Stability against breakup of charges (+1, −2, +4, −3) of masses (2, 2, 1.5, 1) in a plane

Four point charges move in a continuous plane, with H = Σ pᵢ²/2mᵢ + Σᵢ<ⱼ qᵢqⱼ/rᵢⱼ and ħ = 1. Particles 1 to 4 have charges +1, −2, +4, −3 and masses 2, 2, 1.5, 1. E is the bottom of the spectrum, at zero total momentum. Labels such as 12 name groups of particles. Is there a bound state, and by how much?

All bounds are rounded outwards (lower ones down, upper ones up). Percentages come from the printed numbers and, except the first trial function's, are rounded down.

By the HVZ theorem the continuum starts at the lowest breakup into two fragments. A trial energy proves binding only against lower bounds on those. A fragment with no attraction counts as 0, and a pair with attraction −g/r and ν = 1/mᵢ + 1/mⱼ has −2g²/ν. Triples are bounded below by a verified local energy (Barta) or by their pairs. Upper bounds come from Gaussians or from their own breakups. Rounded outwards:
12: g = 2, ν = 1, energy −8
14: g = 3, ν = 1.5, energy −12
23: g = 8, ν = 7/6, energy [−109.715, −109.714]
34: g = 12, ν = 5/3, energy −172.8
123: [−109.924, −109.714], not shown to be below its pair 23
124: [−12.029, −12.000], not shown to be below its pair 14
134: [−173.050, −172.800], not shown to be below its pair 34
234: [−201.844, −200.770], at least 16% below its pair 34

The breakups are:
fragments | their charges | energy
234 + 1 | −1, +1 | [−201.844, −200.770]
12 + 34 | −1, +1 | −180.8
134 + 2 | +2, −2 | [−173.050, −172.800]
14 + 23 | −2, +2 | [−121.715, −121.714]
123 + 4 | +3, −3 | [−109.924, −109.714]
124 + 3 | −4, +4 | [−12.029, −12.000]
13 + 24 | +5, −5 | 0
The lowest is 234 + 1. If the lowest breakup has oppositely charged fragments, their 1/r tail binds them. Here every breakup is of that type. So the system is bound whatever a trial function gives.

A first trial function is exp(−Σ aᵢⱼrᵢⱼ²), with a₁₂ = 2.8, a₁₄ = 1.0, a₂₃ = 8.4, a₃₄ = 79 and the rest zero. Its kinetic energy is Σaν ≈ (2.8 × 1 + 1.0 × 1.5 + 8.4 × 7/6 + 79 × 5/3) ≈ 145.8. Each ⟨1/r⟩ is √(2π/Ω), where Ω is the pair's resistance in a network of conductances aᵢⱼ: Ω₁₂ = 0.2715, Ω₁₃ = 0.3239, Ω₁₄ = 0.3283, Ω₂₃ = 0.1095, Ω₂₄ = 0.1201, Ω₃₄ = 0.01255. The potential energy is −2 × 4.811 + 4 × 4.404 − 3 × 4.375 − 8 × 7.575 + 6 × 7.233 − 12 × 22.38 ≈ −290.9. The total, about −145.1, is 28% short of −201.844.

Sums of such Gaussians, with every aᵢⱼ locally optimized as a random search adds terms, under a growing cap on their widths, give in ball arithmetic the upper bounds U. Margins are relative, and rounded down.
Gaussians | U | margin below −201.844 | below −200.770 (no proof) | seconds
1 | −145.6 | −27.9% | −27.5% | 0.02
3 | −186.6 | −7.56% | −7.06% | 0.06
8 | −200.2 | −0.815% | −0.284% | 0.2
20 | −203.118 | 0.631% | 1.16% | 0.7
60 | −204.040 | 1.08% | 1.62% | 2.0
200 | −204.150 | 1.14% | 1.68% | 8.8

U first passes −201.844 with 20 Gaussians. The system is bound, by at least 2.30. A separate splitting of H into triples gives E ≥ −210.39, so the binding energy is at most 9.62.

In the last trial state (⟨1/r⟩ is rounded so as to raise the energy, and ⟨r⟩ is uncertified):
pairs | qᵢqⱼ | ⟨1/r⟩ | ⟨r⟩ | ⟨r⟩ of the pair alone
12 | −2 | 5.8372 | 0.332 | 0.250
13 | +4 | 5.0454 | 0.340 | –
14 | −3 | 5.4596 | 0.341 | 0.250
23 | −8 | 20.238 | 0.109 | 0.0729
24 | +6 | 11.745 | 0.139 | –
34 | −12 | 25.749 | 0.0810 | 0.0694